Local energies for the spin-1 XXZ model on a trigonal bipyramid

The bonds ⟨ij⟩ are 1–2, 1–3, 1–4, 1–5, 2–3, 2–4, 2–5, 3–4, 3–5. H = Σ J [Δ SᵢᶻSⱼᶻ − SᵢˣSⱼˣ − SᵢʸSⱼʸ], in the sector whose total Sᶻ is N below its maximum. Enclose the lowest eigenvalue E₀ for
  (a) N = 5; J = 6 on 1–2, 1–3, 2–3 and 4 elsewhere; Δ = 2
  (b) N = 5; J = 2; Δ = 1

Bounds are rounded outwards (lower ones down, upper ones up). Percentages come from the rounded numbers as printed.

(a) Label each site by its number m of steps down from Sᶻ = 1, and write each coefficient as ψ times the root of the product of the binomial coefficients C(2, m). No off-diagonal element is positive, so by Perron–Frobenius some ground state is nonnegative and has every symmetry. Up to the site permutations (1 2 3), (1 2) and (4 5), and flipping all spins, the amplitudes (with their weights) are ψ₁ on 22100 (12), ψ₂ on 22010 (24), ψ₃ on 21110 (96), ψ₄ on 21020 (24), ψ₅ on 21011 (48), ψ₆ on 11120 (16), ψ₇ on 11111 (32). The weight w counts the configurations that share an amplitude, times that product. H is symmetric for the squared norm Σ wψ², and ⟨H⟩ = Σ wψ(Hψ)/Σ wψ². On the amplitudes, H acts as
  (Hψ)₁ = −32ψ₁ − 8ψ₂ − 32ψ₃
  (Hψ)₂ = −4ψ₁ − 20ψ₂ − 24ψ₃ − 8ψ₄ − 16ψ₅
  (Hψ)₃ = −4ψ₁ − 6ψ₂ − 20ψ₃ − 4ψ₄ − 8ψ₅ − 4ψ₆ − 8ψ₇
  (Hψ)₄ = −8ψ₂ − 16ψ₃ − 24ψ₄ − 12ψ₆
  (Hψ)₅ = −8ψ₂ − 16ψ₃ − 24ψ₅ − 12ψ₇
  (Hψ)₆ = −24ψ₃ − 18ψ₄
  (Hψ)₇ = −24ψ₃ − 18ψ₅
The row sums are −72, −72, −54, −60, −60, −42, −42, so E₀ ≥ −72 (Gershgorin).

For any positive ψ, the lowest level is a weighted average of the entry-by-entry ratios Hψ/ψ, as the overlap of ψ with that nonnegative ground state shows. So the least ratio is a lower bound (Barta), while ⟨H⟩ is an upper bound. ψ = (6, 6, 4, 4, 4, 3, 3) gives Hψ = (−368, −336, −224, −244, −244, −168, −168), with ratios of about −61.33, −56, −56, −61, −61, −56, −56. The least gives E₀ ≥ −184/3 ≥ −61.3334, and ⟨H⟩ = (−26496 − 48384 − 86016 − 23424 − 46848 − 8064 − 16128)/(432 + 864 + 1536 + 384 + 768 + 144 + 288) = −1330/23 ≤ −57.8260.

ψ = (20, 18, 12, 13, 13, 9, 9) gives Hψ = (−1168, −1040, −692, −756, −756, −522, −522), with ratios of about −58.4, −57.78, −57.67, −58.15, −58.15, −58, −58. The least gives E₀ ≥ −292/5 = −58.4, and ⟨H⟩ = (−280320 − 449280 − 797184 − 235872 − 471744 − 75168 − 150336)/(4800 + 7776 + 13824 + 4056 + 8112 + 1296 + 2592) ≤ −57.9400.

ψ = (90, 80, 53, 58, 58, 40, 40) gives Hψ = (−5216, −4624, −3076, −3360, −3360, −2316, −2316), with ratios of about −57.96, −57.8, −58.04, −57.93, −57.93, −57.9, −57.9. The least gives E₀ ≥ −3076/53 ≥ −58.0378, and ⟨H⟩ = (−5633280 − 8878080 − 15650688 − 4677120 − 9354240 − 1482240 − 2964480)/(97200 + 153600 + 269664 + 80736 + 161472 + 25600 + 51200) ≤ −57.9413.

Hence −58.0378 ≤ E₀ ≤ −57.9413, a gap of 0.25% of the trial energy's depth below the best unsymmetrized configuration (at −20). Numerically (uncertified) E₀ ≈ −57.9415, so the lower bound has over 99% of the slack.

(b) Now
  (Hψ)₁ = −10ψ₁ − 4ψ₂ − 16ψ₃
  (Hψ)₂ = −2ψ₁ − 4ψ₂ − 8ψ₃ − 4ψ₄ − 8ψ₅
  (Hψ)₃ = −2ψ₁ − 2ψ₂ − 6ψ₃ − 2ψ₄ − 4ψ₅ − 2ψ₆ − 4ψ₇
  (Hψ)₄ = −4ψ₂ − 8ψ₃ − 6ψ₄ − 4ψ₆
  (Hψ)₅ = −4ψ₂ − 8ψ₃ − 6ψ₅ − 4ψ₇
  (Hψ)₆ = −12ψ₃ − 6ψ₄
  (Hψ)₇ = −12ψ₃ − 6ψ₅
The row sums are −30, −26, −22, −22, −22, −18, −18, so E₀ ≥ −30.

ψ = (5, 4, 3, 3, 3, 3, 3) gives Hψ = (−114, −86, −72, −70, −70, −54, −54), with ratios of about −22.8, −21.5, −24, −23.33, −23.33, −18, −18. The least gives E₀ ≥ −24, and ⟨H⟩ = (−6840 − 8256 − 20736 − 5040 − 10080 − 2592 − 5184)/(300 + 384 + 864 + 216 + 432 + 144 + 288) = −4894/219 ≤ −22.3470.

ψ = (17, 13, 10, 10, 10, 8, 8) gives Hψ = (−382, −286, −228, −224, −224, −180, −180), with ratios of about −22.47, −22, −22.8, −22.4, −22.4, −22.5, −22.5. The least gives E₀ ≥ −114/5 = −22.8, and ⟨H⟩ = (−77928 − 89232 − 218880 − 53760 − 107520 − 23040 − 46080)/(3468 + 4056 + 9600 + 2400 + 4800 + 1024 + 2048) ≤ −22.5010.

ψ = (82, 61, 49, 48, 48, 39, 39) gives Hψ = (−1848, −1376, −1102, −1080, −1080, −876, −876), with ratios of about −22.54, −22.56, −22.49, −22.5, −22.5, −22.46, −22.46. The least gives E₀ ≥ −1376/61 ≥ −22.5574, and ⟨H⟩ = (−1818432 − 2014464 − 5183808 − 1244160 − 2488320 − 546624 − 1093248)/(80688 + 89304 + 230496 + 55296 + 110592 + 24336 + 48672) ≤ −22.5045.

Hence −22.5574 ≤ E₀ ≤ −22.5045, a gap of 0.32% of the trial energy's depth below the best unsymmetrized configuration (at −6). Numerically E₀ ≈ −22.5046, so the lower bound has over 99% of the slack.